Ground state of 12 particles with the logarithmic repulsion −ln r on an oblate spheroid

12 identical classical particles lie on the spheroid ρ² + (z/0.5)² = 1 (ρ is the distance from the z axis). Each of the 66 pairs adds v = −ln r, with r the straight-line distance. Enclose the lowest energy E₀ over all configurations.

Bounds are rounded outwards (lower ones down, upper ones up). Gaps come from the printed bounds.

The tangent in r² at r = 1.48 gives v ≥ 0.10795 − 0.22827r² (rounded outwards). All points lie in a ball of squared radius 1, so Σ_pairs r² ≤ 144, and E₀ ≥ −25.8. A regular 12-gon at ρ = 1 has the distances 0.518, 1, 1.414, 1.732, 1.932, 2. Unrounded, they give v = 0.6585, 0, −0.3466, −0.5493, −0.6585, −0.6931, so E₀ ≤ −14.9094.

The best of 600 numerical descents (point group D12h), with its particles grouped by place on the meridian, and with distances and energies from the unrounded positions:
particles | ρ | z | azimuths φ (°) | nearest r | Σv within
12 | 1 | 0 | 0 30 60 90 120 150 180 210 240 270 300 330 | 0.518 | −14.9094
The total, verified and rounded up, gives E₀ ≤ −14.9094.

Let K(x, x′) = Σ_m K_m(s, s′) cos m(φ − φ′), s being the place on the meridian. If each K_m is a positive semidefinite form in a few functions of s, then Σ_ij K, with i = j included, is a sum of squares. Subtracting it and sharing the one-body terms among the pairs gives E₀ ≥ 66 min [v − 2K(x, x′) + W(x) + W(x′)] with W = −K(x, x)/11. With functions adapted to the trial configuration above, a semidefinite program picks K at sampled positions, and the minimum is then bounded rigorously on small cells that cover all positions. Its dual, the relaxed optimum, is a pair distribution that no configuration need have. The table gives its (uncertified) particle count and mean z. Gaps are relative to 12a|v′(a)| = 12.0, with a = 0.518 the median nearest distance.
functions for m = 0, 1, … | relaxed optimum | lower bound | gap | seconds
3 1 1 1 | 12 at ≈0 | −17.50 | 22% | 4.1
4 3 1 1 1 | 12 at ≈0 | −16.28 | 11% | 4.3
6 4 3 2 2 1 1 | 12 at ≈0 | −15.261 | 2.9% | 6.2
8 6 5 4 3 3 2 2 1 1 | 12 at ≈0 | −14.9245 | 0.13% | 8.7
11 9 8 7 6 5 4 3 3 2 2 1 1 1 | 12 at ≈0 | −14.9114 | 0.017% | 8.3

A harmonic costs nothing on a thin ring where its own sum vanishes. On the trial's largest row, the unrounded angles give Σ_ij cos m(φ − φ′) = 0, 0, 0, 0, 0, 0, 0, 0, 0, 0, 0, 144, 0 for m = 1 to 13. Most of the best kernel's gap of 0.0020 is lost in passing from sampled positions to whole cells.

In all, −14.9114 ≤ E₀ ≤ −14.9094, a gap of 0.017% against the tangent's 91%.